A ground-state bootstrap for a spin-½ chain with XX, XZ and ZX terms

Each site n ∈ ℤ has a spin ½, with Pauli matrices Xₙ, Yₙ, Zₙ, and

H = Σₙ [−XₙXₙ₊₁ + 0.5 (XₙZₙ₊₁ + ZₙXₙ₊₁)].

Without a trial state, bound ⟨ZₙXₙ₊₁⟩ and the energy per site, e, in every translation-invariant ground state.

Bounds are rounded outwards (lower ones down, upper ones up). Widths and percentages come from the printed bounds.

A ground state is stationary and no local operator A can lower its energy, so ⟨[H, A]⟩ = 0 and ⟨A†[H, A]⟩ ≥ 0. Here

[H, Xₙ] = 2i(0.5Xₙ₋₁Yₙ + 0.5YₙXₙ₊₁),
[H, Yₙ] = 2i(−0.5Xₙ₋₁Xₙ − Xₙ₋₁Zₙ + 0.5Zₙ₋₁Zₙ − 0.5XₙXₙ₊₁ − ZₙXₙ₊₁ + 0.5ZₙZₙ₊₁),
[H, Zₙ] = 2i(Xₙ₋₁Yₙ − 0.5Zₙ₋₁Yₙ + YₙXₙ₊₁ − 0.5YₙZₙ₊₁).

A semidefinite program over locally translation-invariant density matrices on three spins gives only ⟨ZₙXₙ₊₁⟩ ≥ −0.708. Each line adds one equation, or the real part of one inequality, rescaled and with its strings translated to the origin. It was picked for its gain and brevity, from up to 12 violated ones tried at that step. Its value at the previous optimum and the program's new bound follow.
- A = 2Z₁ − iY₁X₂ + iY₁Z₂: ⟨12X₁X₂ − 5X₁Z₂ − 3Z₁X₂ − 4X₁X₃ + 4X₁Z₃ + 2Z₁X₃ − 2Z₁Z₃⟩ ≥ 6 (was 2.19), and now ⟨ZₙXₙ₊₁⟩ ≥ −0.640.
- A = Y₁: ⟨X₁X₂ + X₁Z₂ + Z₁X₂ − Z₁Z₂⟩ = 0 (was −0.71), and now ⟨ZₙXₙ₊₁⟩ ≥ −0.594.
- A = 2X₂ − iX₁Y₂: ⟨4X₁X₂ − 7X₁Z₂ − 5Z₁X₂ − 4X₁X₃⟩ ≥ 4 (was 2.64), and now ⟨ZₙXₙ₊₁⟩ ≥ −0.578.
- A = 2X₂ + Z₂ − 2iX₁Y₂: ⟨24X₁X₂ − 21X₁Z₂ − 13Z₁X₂ + 4Z₁Z₂ − 16X₁X₃ + 4X₁Z₃⟩ ≥ 16 (was 14.85), and now ⟨ZₙXₙ₊₁⟩ ≥ −0.560.

Starting afresh from ⟨ZₙXₙ₊₁⟩ ≤ 0.708:
- A = 2X₁ + Z₁ − 2iY₁X₂: ⟨24X₁X₂ − 13X₁Z₂ − 21Z₁X₂ + 4Z₁Z₂ − 16X₁X₃ + 4Z₁X₃⟩ ≥ 16 (was −16.96), and now ⟨ZₙXₙ₊₁⟩ ≤ 0.195.
- A = Y₁: ⟨X₁X₂ + X₁Z₂ + Z₁X₂ − Z₁Z₂⟩ = 0 (was −0.33), and now ⟨ZₙXₙ₊₁⟩ ≤ 0.140.
- A = Y₁ + iY₁Y₂ − 2iZ₁Z₂: ⟨12X₁X₂ − 7X₁Z₂ − 2Y₁Y₂ − 5Z₁X₂ + 8X₁X₃ + 2X₁Z₃ − 2Z₁X₃ − 2Z₁Z₃⟩ ≥ 2 (was −0.03), and now ⟨ZₙXₙ₊₁⟩ ≤ 0.137.
- A = 2X₁ − iY₁X₂: ⟨4X₁X₂ − 5X₁Z₂ − 7Z₁X₂ − 4X₁X₃⟩ ≥ 4 (was 3.67), and now ⟨ZₙXₙ₊₁⟩ ≤ 0.106.

Starting afresh from e ≤ 1.225:
- A = 2Z₂ − 2iX₁Y₂ + iZ₁Y₂: ⟨36X₁X₂ − 13X₁Z₂ − 15Z₁X₂ − 16X₁X₃ + 8X₁Z₃ + 8Z₁X₃ − 4Z₁Z₃⟩ ≥ 20 (was −60.16), and now e ≤ 0.004.
- A = X₁Z₂ − 2Y₁Y₂ + 2Z₁Z₂: ⟨18X₁X₂ − 11X₁Z₂ − 6Z₁X₂ + 2Z₁Z₂ + 18X₁X₃ − 4X₁Z₃ − 8Z₁X₃ + 2Z₁Z₃⟩ ≥ 0 (was −20.09), and now e ≤ −0.336.
- A = 3X₂ − iX₁Y₂: ⟨2X₁X₂ − 6X₁Z₂ − 5Z₁X₂ − 3X₁X₃⟩ ≥ 3 (was 0.87), and now e ≤ −0.372.

The state may be averaged over complex conjugation and over the Pauli strings that commute with H, which settles many equations. With the remaining ones that fit the window (for single strings A within it), and the inequalities of all A on k adjacent spins, the bounds are as follows. Widths are those of e, relative to the estimate |e| ≈ 1.216 from the trial state below.

spins | k | equations | ⟨ZₙXₙ₊₁⟩ | e | width / |e| | time
3 | 2 | 1 | −0.525 to −0.094 | −1.225 to −0.471 | 62% | 0.08 s
4 | 3 | 14 | −0.468 to −0.231 | −1.225 to −0.676 | 45% | 0.2 s
5 | 3 | 40 | −0.444 to −0.273 | −1.21677 to −0.746 | 39% | 0.5 s
6 | 3 | 200 | −0.437 to −0.285 | −1.21677 to −0.799 | 34% | 9 s

A matrix-product state of bond dimension 16 has ⟨ZₙXₙ₊₁⟩ = −0.3814 and proves e ≤ −1.216. On six spins:

conditions | ⟨ZₙXₙ₊₁⟩
equations only | −0.667 to 0.667
equations, k = 1 | −0.667 to 0.667
equations, k = 2 | −0.461 to −0.178
equations, k = 3 | −0.437 to −0.285
e ≤ −1.216 only | −0.404 to −0.365
equations, k = 3, e ≤ −1.216 | −0.3850 to −0.3810

The interval from commutators, of width 0.152, is 3.9 times wider than the one from the trial energy, of width 0.039. On six spins positivity alone gives e ≥ −1.21677, and commutators add nothing to these digits. Without a trial state, the best bounds are −0.437 ≤ ⟨ZₙXₙ₊₁⟩ ≤ −0.285 and −1.21677 ≤ e ≤ −0.799. They come from the first table's row for six spins. The programs' certificates are not printed.